The C2–C4 spin correlation in pyrrolide from energy bounds alone

Pyrrolide, C₄H₄N⁻, is the planar ring N–CH–CH–CH–CH, numbered 1 to 5 in that order. The ring atoms lie on a circle in the yz plane, with z pointing from its centre to N1 and numbers increasing from +z towards +y, and outside bonds are radial. Its bonds, and their symmetric copies, are N1–C2 = 1.35, C2–C3 = 1.41, C3–C4 = 1.42 and C–H = 1.09 Å. Ĥ is the Coulomb Hamiltonian of 6 π electrons (30 more are frozen) in 5 orbitals: π₁² π₂² π₃² of Hartree–Fock (RHF) in cc-pVDZ, and the 2 virtual π combinations closest to the STO-3G space. Its rounded integrals define a finite-basis problem, not the continuum one. Energies are in mEh, with totals counted from E(RHF) = −208.218 Eh. The Fock levels are π₁ −301 (28% on N1), π₂ −90 (36% on N1), π₃ −64 (36% each on C2 and C5), π₄ 567 (36% on N1) and π₅ 576 (36% each on C3 and C4). Percentages are uncertified weights of orbitals on atoms and, below, of vectors in excitations i → a of the RHF determinant (only the largest are listed).

ψ is the lowest of 28 ¹A₁ states (in C₂v), and A is the C2–C4 spin correlation, the scalar product of the π spins on the two atoms, averaged over its C₂v images. Operators are projected on these states. Atomic orbitals are the valence STO-3G functions, projected on the active orbitals and Löwdin-orthogonalized. Enclose ⟨A⟩ in ψ from the concavity of the lowest energy of Ĥ + λA, using a sharp floor under the second level and these trial states, found anew at each λ in fixed orbitals: Ritz vectors in the Hartree–Fock determinant's Krylov spaces. Bounds are rounded outwards. Widths are taken from the printed bounds; other table entries, intermediate steps and diagnostics use unrounded values.

As exceptions, the worked example's bounds on ⟨A⟩, its δ, each λ* and ratios quoted in the text come from the printed numbers. The Ritz bound U is rounded up, and Temple's L down.

The RHF value is −0.0198. A's spectrum lies between A₋ = −0.75 and A₊ = 0.25. With ψ as a trial state, the lowest ¹A₁ level of Ĥ + λ(A + 0.02) obeys E₀(λ) ≤ E₀(0) + λ(⟨A⟩ + 0.02). So ⟨A⟩ is enclosed by a Ritz bound U ≥ E₀(0) and Temple's L = E − σ²/(β − E) ≤ E₀(±λ), where E and σ are a trial state's mean energy and spread. β is the second level (at λ = 0, 42% π₃ → π₅) rounded down, and is proved by an untimed Cholesky factorization after lifting the lowest state. λ is in mEh.

Krylov 4 (4 functions) has U = −44.7715. At λ = 20, L = −44.51108 − 2.7241²/(298 + 44.51108) ≈ −44.5328, so ⟨A⟩ ≥ −0.02 + (−44.5328 + 44.7715)/20 ≈ −0.0081. At λ = −20, L = −45.07770 − 2.9500²/(309 + 45.07770) ≈ −45.1023, so ⟨A⟩ ≤ −0.02 + (−44.7715 + 45.1023)/20 ≈ −0.0034.
λ | E | σ | β | L | ⟨A⟩
−100 | −46.7471 | 4.76 | 328 | −46.8077 | ≤ 0.0004
−50 | −45.6212 | 3.50 | 316 | −45.6552 | ≤ −0.0023
−20 | −45.0777 | 2.95 | 309 | −45.1023 | ≤ −0.0034
−10 | −44.9190 | 2.83 | 306 | −44.9418 | ≤ −0.0029
−5 | −44.8438 | 2.78 | 305 | −44.8660 | ≤ −0.0011
0 | −44.7716 | 2.75 | 303 | −44.7933 | –
5 | −44.7021 | 2.72 | 302 | −44.7236 | ≥ −0.0105
10 | −44.6356 | 2.71 | 301 | −44.6569 | ≥ −0.0086
20 | −44.5111 | 2.72 | 298 | −44.5328 | ≥ −0.0081
50 | −44.2076 | 3.05 | 289 | −44.2356 | ≥ −0.0093
100 | −43.9417 | 4.34 | 274 | −44.0009 | ≥ −0.0123

Summed over excited states, the uncertified curvature −E₀″(0) is χ = 2×0.114²/449 (41% π₂ → π₄) + 2×0.0373²/728 (42% π₂ π₃ → π₄ π₅) + 2×0.127²/747 (23% π₃² → π₄²) + 2×0.0468²/808 (41% π₂ π₃ → π₄ π₅) + … ≈ 0.000119. If the uncertainty δ = U − L(0) = 0.0218 and χ stayed constant, ±λ would give a width of 2δ/λ + χλ, which is least, 0.0046, at λ* = √(0.0436/0.000119) ≈ 19. Of the actual 0.0047, rounding aside, about 52% comes from curvature, 32% from the errors of L and the rest from the error of U.

For each trial space, trying round λ in a range set by λ*, the excitation gap and A's spread, and with the width in units of 0.0140, the distance from RHF's −0.0198 to the uncertified true −0.0058:
trial | dimension | ms each | δ | λ* | best λ tried | lower | upper | width
RHF | 1 | <0.1 | 130 | 1500 | 500, −1000 | A₋ | 0.3 | 75
Krylov 2 | 2 | <0.1 | 9.5 | 400 | 200, −500 | −0.08 | 0.05 | 9.3
Krylov 4 | 4 | 0.1 | 0.022 | 19 | ±20 | −0.0081 | −0.0034 | 0.34
Krylov 6 | 6 | 0.2 | 0.00026 | 2.1 | ±2 | −0.00604 | −0.00552 | 0.037

From Krylov 4 to Krylov 6, δ shrinks 85-fold and the width 9.0-fold. The RHF value, −0.019779, is first excluded by Krylov 4, and Krylov 6 proves that correlation in this space raises ⟨A⟩ by 0.01373 to 0.01426. ⟨A⟩ is negative, as Krylov 4 is the first to prove.